Three lower bounds compared for a quadratic-plus-quartic potential in three dimensions

(a) A particle in three dimensions has H = −∇² + V with V = 9r⁴ + r²/2 (ħ²/2m = 1). E₀ is its lowest energy. Bound E₀ by a solvable potential, by a factorization and by Temple's inequality.
(b) E₀ is its lowest energy with angular momentum ℓ = 3. The rest is as in (a).

Bounds are rounded outwards (lower ones down, upper ones up), and energy variances are rounded up. Gaps, percentages and ratios of misses come from the rounded numbers as printed.

(a) The ground state has no node, so work among radial states. Here ∇²ψ = ψ″ + 2ψ′/r, with weight r².

The harmonic potential V₀ = 9r² has levels eₙ = 3(4n + 3). Since
  V − V₀ + 81/40 = 9r⁴ − 17r²/2 + 81/40 = 9(r² − 17/36)² + 13/720 ≥ 0
min–max gives E₀ ≥ 9 − 81/40 = 279/40.

For real W(r), integrating ‖ψ′ + Wψ‖² by parts gives H = A†A + U, with A = d/dr + W and U = V + div W − W², where div W = W′ + 2W/r (it is enough to treat ψ that vanish near r = 0). As A†A ≥ 0, E₀ ≥ inf U, and a number lies under U if the difference can be written with no negative term. With W = kr² + br + a, U = (9 − k²)r⁴ − 2bkr³ + (−2ak − b² + 1/2)r² + (4k − 2ab)r + 3b − a² + 2a/r, and inf U is largest near a = 0.230, b = 1.57 and k = 2.03. For W = 23r²/12 + 5r/3 + 5/24,
  div W = 23r/3 + 5 + 5/(12r) and W² = 529r⁴/144 + 115r³/18 + 515r²/144 + 25r/36 + 25/576
  U = 767r⁴/144 − 115r³/18 − 443r²/144 + 251r/36 + 2855/576 + 5/(12r)
  r(U − 399/50) = 767r⁵/144 − 115r⁴/18 − 443r³/144 + 251r²/36 − 43537r/14400 + 5/12 = (r − 4/5)²[(r − 1/3)²(767r/144 + 6139/1080) + 13993r/138240 + 1513/77760] + 1883r³/76800 + 217r²/144000 ≥ 0
so E₀ ≥ 399/50 = 7.98.

Let E₁ be the next level in this sector. The harmonic potential V₀ = 16r² has levels eₙ = 4(4n + 3). Since
  V − V₀ + 27/4 = 9r⁴ − 31r²/2 + 27/4 = 9(r² − 31/36)² + 11/144 ≥ 0
min–max gives E₁ ≥ 28 − 27/4 = 85/4. If E₁ ≥ ρ, then (H − E₀)(H − ρ) ≥ 0, so a state of mean energy η < ρ and variance σ² gives Temple's bounds η − σ²/(ρ − η) ≤ E₀ ≤ η.

For ψ = (1 + 4r²/3)φ with φ = e^(−5r²/2), (H − 8)ψ = (12r⁶ − 71r⁴/3 + 23r²/2 − 1)φ. Averaging over the normalized φ², ⟨rⁿ⁺²⟩/⟨rⁿ⟩ = (n + 3)/10, so ⟨r²⟩ = 3/10, ⟨r⁴⟩ = 3/20, ⟨r⁶⟩ = 21/200, ⟨r⁸⟩ = 189/2000, ⟨r¹⁰⟩ = 2079/20000 and ⟨r¹²⟩ = 27027/200000. Then
  ‖ψ‖² = ⟨16r⁴/9 + 8r²/3 + 1⟩ = 4/15 + 4/5 + 1 = 31/15
  (ψ, (H − 8)ψ) = ⟨16r⁸ − 176r⁶/9 − 25r⁴/3 + 61r²/6 − 1⟩ = 189/125 − 154/75 − 5/4 + 61/20 − 1 = 97/375
  ‖(H − 8)ψ‖² = ⟨144r¹² − 568r¹⁰ + 7525r⁸/9 − 1705r⁶/3 + 2155r⁴/12 − 23r² + 1⟩ = 243243/12500 − 147609/2500 + 6321/80 − 2387/40 + 431/16 − 69/10 + 1 = 19771/25000
so η = 8 + (97/375)/(31/15) = 6297/775 and σ² = (19771/25000)/(31/15) − (97/775)² < 0.367. Thus E₀ ≥ 6297/775 − 0.367/(85/4 − 6297/775) > 8.0971.

So 8.0971 ≤ E₀ ≤ 8.1252, a gap of 0.35% of the zero-point energy. Numerically (uncertified) E₀ ≈ 8.11878. On the same scale the lower bounds 6.9750, 7.9800 and 8.0971 miss it by 14%, 1.7% and 0.27%, and the upper by 0.079%. Here Temple's inequality comes 0.13878/0.02168 ≈ 6.4 times closer than the factorization.

(b) Writing ψ = r³Yf(r), with Y a spherical harmonic, makes f a radial function in 9 dimensions, with ∇²f = f″ + 8f′/r and weight r⁸.

The harmonic potential V₀ = 81r²/4 has levels eₙ = (9/2)(4n + 9). Since
  V − V₀ + 87/8 = 9r⁴ − 79r²/4 + 87/8 = 9(r² − 79/72)² + 23/576 ≥ 0
min–max gives E₀ ≥ 81/2 − 87/8 = 237/8.

For real W(r), integrating ‖f′ + Wf‖² by parts gives H = A†A + U, with A = d/dr + W and U = V + div W − W², where div W = W′ + 8W/r (it is enough to treat f that vanish near r = 0). With W = br² + a, U = (9 − b²)r⁴ + (1/2 − 2ab)r² + 10br − a² + 8a/r, and inf U is largest near a = 1.55 and b = 2.96. For W = 59r²/20 + 8/5,
  div W = 59r/2 + 64/(5r) and W² = 3481r⁴/400 + 236r²/25 + 64/25
  U = 119r⁴/400 − 447r²/50 + 59r/2 − 64/25 + 64/(5r)
  r(U − 2487/80) = 119r⁵/400 − 447r³/50 + 59r²/2 − 13459r/400 + 64/5 = (r − 1)²[(119/400)r(r − 2)² + (357/200)(r − 8/3)² + 113r/400 + 8/75] + r²/100 ≥ 0
so E₀ ≥ 2487/80 > 31.087.

The harmonic potential V₀ = 25r² has levels eₙ = 5(4n + 9). Since
  V − V₀ + 67/4 = 9r⁴ − 49r²/2 + 67/4 = 9(r² − 49/36)² + 11/144 ≥ 0
min–max gives E₁ ≥ 65 − 67/4 = 193/4.

For f = φ = e^(−9r²/4), (H − 81/2)f = (9r⁴ − 79r²/4)φ. Averaging over the normalized φ², ⟨rⁿ⁺²⟩/⟨rⁿ⟩ = (n + 9)/9, so ⟨r²⟩ = 1, ⟨r⁴⟩ = 11/9, ⟨r⁶⟩ = 143/81 and ⟨r⁸⟩ = 715/243. Then
  (f, (H − 81/2)f) = ⟨9r⁴ − 79r²/4⟩ = 11 − 79/4 = −35/4
  ‖(H − 81/2)f‖² = ⟨81r⁸ − 711r⁶/2 + 6241r⁴/16⟩ = 715/3 − 11297/18 + 68651/144 = 12595/144
so η = 81/2 − 35/4 = 127/4 and σ² = 12595/144 − (35/4)² = 785/72. Thus E₀ ≥ 127/4 − (785/72)/(193/4 − 127/4) = 18467/594 > 31.089.

So 31.089 ≤ E₀ ≤ 31.750, a gap of 2.1% of the height above the bottom of the well. Numerically (uncertified) E₀ ≈ 31.5327. On the same scale the lower bounds 29.625, 31.087 and 31.089 miss it by 6.0%, 1.4% and 1.4%, and the upper by 0.69%.